A Jastrow factor for the transverse-field Ising model on two triangles that share a side

Each site has a spin ½ with Pauli matrices X, Y, Z, and a string is a product of these. Enclose the lowest eigenvalue E₀ of
  (a) H = −2Z₁Z₂ − 4Z₁Z₃ − 2Z₂Z₃ − 4Z₂Z₄ − Z₃Z₄ − 2X₁ − X₂ − 3X₃ − 2X₄
  (b) H = −4Z₁Z₂ − 2Z₁Z₃ − 2Z₂Z₃ − Z₂Z₄ − 4Z₃Z₄ − 2X₁ − 4X₂ − X₃ − X₄

Bounds are rounded outwards (lower ones down, upper ones up). Percentages come from the rounded numbers as printed.

(a) Call a bond broken if its ZZ term is positive, and let ψ be the product of a factor x for each broken bond. No off-diagonal element of H is positive, so the least value of Hψ/ψ is a lower bound (Barta). Flipping a spin multiplies ψ by x for each of its bonds that breaks, and by 1/x for each that heals. Divide the size of each ZZ coupling into shares for its first and second site. Then Hψ/ψ is a sum over sites of a field term, the coefficient of X times those factors, and a bond term, the shares of the broken bonds minus those of the others. Each site can be minimized separately. Take
bond | x | shares of its two sites
1–2 | 2/3 | 3/2, 1/2
1–3 | 1/2 | 5/4, 11/4
2–3 | 6/7 | 1/2, 3/2
2–4 | 2/5 | 1, 3
3–4 | 2/3 | 1/2, 1/2
Each line names a site's bonds, and gives its field term plus its bond term for every pattern, in binary order with 1 for broken (00, 01, 10, 11 for two bonds):
  site 1 (1–2, 1–3), x = (2/3, 1/2), shares (3/2, 5/4): −2/3 − 11/4, −8/3 − 1/4, −3/2 + 1/4, −6 + 11/4; least −41/12
  site 2 (1–2, 2–3, 2–4), x = (2/3, 6/7, 2/5), shares (1/2, 1/2, 1): −8/35 − 2, −10/7, −14/45 − 1, −35/18 + 1, −18/35 − 1, −45/14 + 1, −7/10, −35/8 + 2; least −19/8
  site 3 (1–3, 2–3, 3–4), x = (1/2, 6/7, 2/3), shares (11/4, 3/2, 1/2): −6/7 − 19/4, −27/14 − 15/4, −7/6 − 7/4, −21/8 − 3/4, −24/7 + 3/4, −54/7 + 7/4, −14/3 + 15/4, −21/2 + 19/4; least −167/28
  site 4 (2–4, 3–4), x = (2/5, 2/3), shares (3, 1/2): −8/15 − 7/2, −6/5 − 5/2, −10/3 + 5/2, −15/2 + 7/2; least −121/30
So E₀ ≥ −41/12 − 19/8 − 167/28 − 121/30 = −4421/280 ≥ −15.7893.

For an upper bound, take these blocks side by side (unnormalized, with Z = 1 on ↑):
  5|↑⟩ + |↓⟩ on site 1, with ⟨X₁⟩ = 5/13, ⟨Z₁⟩ = 12/13
  |↑⟩ on site 2, with ⟨X₂⟩ = 0, ⟨Z₂⟩ = 1
  5|↑⟩ + |↓⟩ on site 3, with ⟨X₃⟩ = 5/13, ⟨Z₃⟩ = 12/13
  5|↑⟩ + |↓⟩ on site 4, with ⟨X₄⟩ = 5/13, ⟨Z₄⟩ = 12/13
A term's mean is the product of its parts' means in the blocks. This gives ⟨H⟩ = −2·(12/13) − 4·(12/13)·(12/13) − 2·(12/13) − 4·(12/13) − (12/13)·(12/13) − 2·(5/13) − 3·(5/13) − 2·(5/13) = −2423/169 ≤ −14.3372.

Hence −15.7893 ≤ E₀ ≤ −14.3372, a gap of 10% of the trial energy's depth below the spectrum's mean (at 0). Numerically (uncertified) E₀ ≈ −14.5444, so the lower bound has 86% of the slack.

(b) Take
bond | x | shares of its two sites
1–2 | 1/2 | 1, 3
1–3 | 2/3 | 3/2, 1/2
2–3 | 4/5 | 2, 0
2–4 | 3/4 | 1, 0
3–4 | 1/3 | 9/4, 7/4
The site terms are
  site 1 (1–2, 1–3), x = (1/2, 2/3), shares (1, 3/2): −2/3 − 5/2, −3/2 + 1/2, −8/3 − 1/2, −6 + 5/2; least −7/2
  site 2 (1–2, 2–3, 2–4), x = (1/2, 4/5, 3/4), shares (3, 2, 1): −6/5 − 6, −32/15 − 4, −15/8 − 2, −10/3, −24/5, −128/15 + 2, −15/2 + 4, −40/3 + 6; least −22/3
  site 3 (1–3, 2–3, 3–4), x = (2/3, 4/5, 1/3), shares (1/2, 0, 9/4): −8/45 − 11/4, −8/5 + 7/4, −5/18 − 11/4, −5/2 + 7/4, −2/5 − 7/4, −18/5 + 11/4, −5/8 − 7/4, −45/8 + 11/4; least −109/36
  site 4 (2–4, 3–4), x = (3/4, 1/3), shares (0, 7/4): −1/4 − 7/4, −9/4 + 7/4, −4/9 − 7/4, −4 + 7/4; least −9/4
So E₀ ≥ −7/2 − 22/3 − 109/36 − 9/4 = −145/9 ≥ −16.1112.

For an upper bound, take these blocks side by side:
  7|↑↑⟩ + 2|↑↓⟩ + |↓↑⟩ + |↓↓⟩ on sites 1 and 2, with ⟨X₁⟩ = 18/55, ⟨Z₁⟩ = 51/55, ⟨X₂⟩ = 6/11, ⟨Z₂⟩ = ⟨Z₁Z₂⟩ = 9/11
  7|↑↑⟩ + |↑↓⟩ on sites 3 and 4, with ⟨X₃⟩ = 0, ⟨Z₃⟩ = 1, ⟨X₄⟩ = 7/25, ⟨Z₄⟩ = ⟨Z₃Z₄⟩ = 24/25
This gives ⟨H⟩ = −4·(9/11) − 2·(51/55) − 2·(9/11) − (9/11)·(24/25) − 4·(24/25) − 2·(18/55) − 4·(6/11) − 7/25 = −3989/275 ≤ −14.5054.

Hence −16.1112 ≤ E₀ ≤ −14.5054, a gap of 11% of the trial energy's depth below the spectrum's mean (at 0). Numerically E₀ ≈ −14.6930, so the lower bound has 88% of the slack.